Three-spin clusters in a Heisenberg magnet on the infinite square lattice of coupled ladders

Site i has spin sᵢ and spin vector Sᵢ (ħ = 1), for which its name also stands. Letters name the sites of a cell, subscripts give the cell's coordinates, and H is the sum of h over all translations. Enclose the ground-state energy per cell, e₀, for
  h = 2a₀₀·b₀₀ + 6a₁₀·b₀₀ + a₀₀·a₀₁ + b₀₀·b₀₁, with all spins 1/2

Bounds are rounded outwards (lower ones down, upper ones up). Percentages come from the rounded numbers as printed.

Giving each term its own lowest eigenvalue, e₀ ≥ −15/2. On the doublets of three spins ½, the swaps 2Sᵢ·Sⱼ + ½ act as reflections in mirrors 60° apart. So a cluster with couplings u, v, w has the levels −(u + v + w)/4 ± R/2, with R² = u² + v² + w² − uv − uw − vw, and a quartet at (u + v + w)/4. Translates of a term count as the same term. Split h into these parts:
  2a₀₀·b₀₀ + 3b₀₀·a₁₀ has R² = 4 + 9 − 6 = 7, minimum −5/4 − √7/2
  a₁₀·a₁₁ + (3/2)b₀₁·a₁₁ has R² = 1 + 9/4 − 3/2 = 7/4, minimum −5/8 − √7/4
  (3/2)b₀₀·a₁₀ + b₀₀·b₀₁ has R² = 9/4 + 1 − 3/2 = 7/4, minimum −5/8 − √7/4
The shared terms add up: 3 + 3/2 + 3/2 = 6 for a₁₀·b₀₀. So e₀ ≥ −5/2 − √7 ≥ −5.1458.

For an upper bound, take the state, repeated in every cell, with
  the singlet b₀₀·a₁₀ = −3/4
A bond between separate factors of the state gives ⟨Sᵢᶻ⟩⟨Sⱼᶻ⟩. This gives ⟨h⟩ = 6·(−3/4) = −9/2 = −4.5.

Hence −5.1458 ≤ e₀ ≤ −4.5, a gap of 14% of the trial energy's depth below the spectrum's mean (at 0).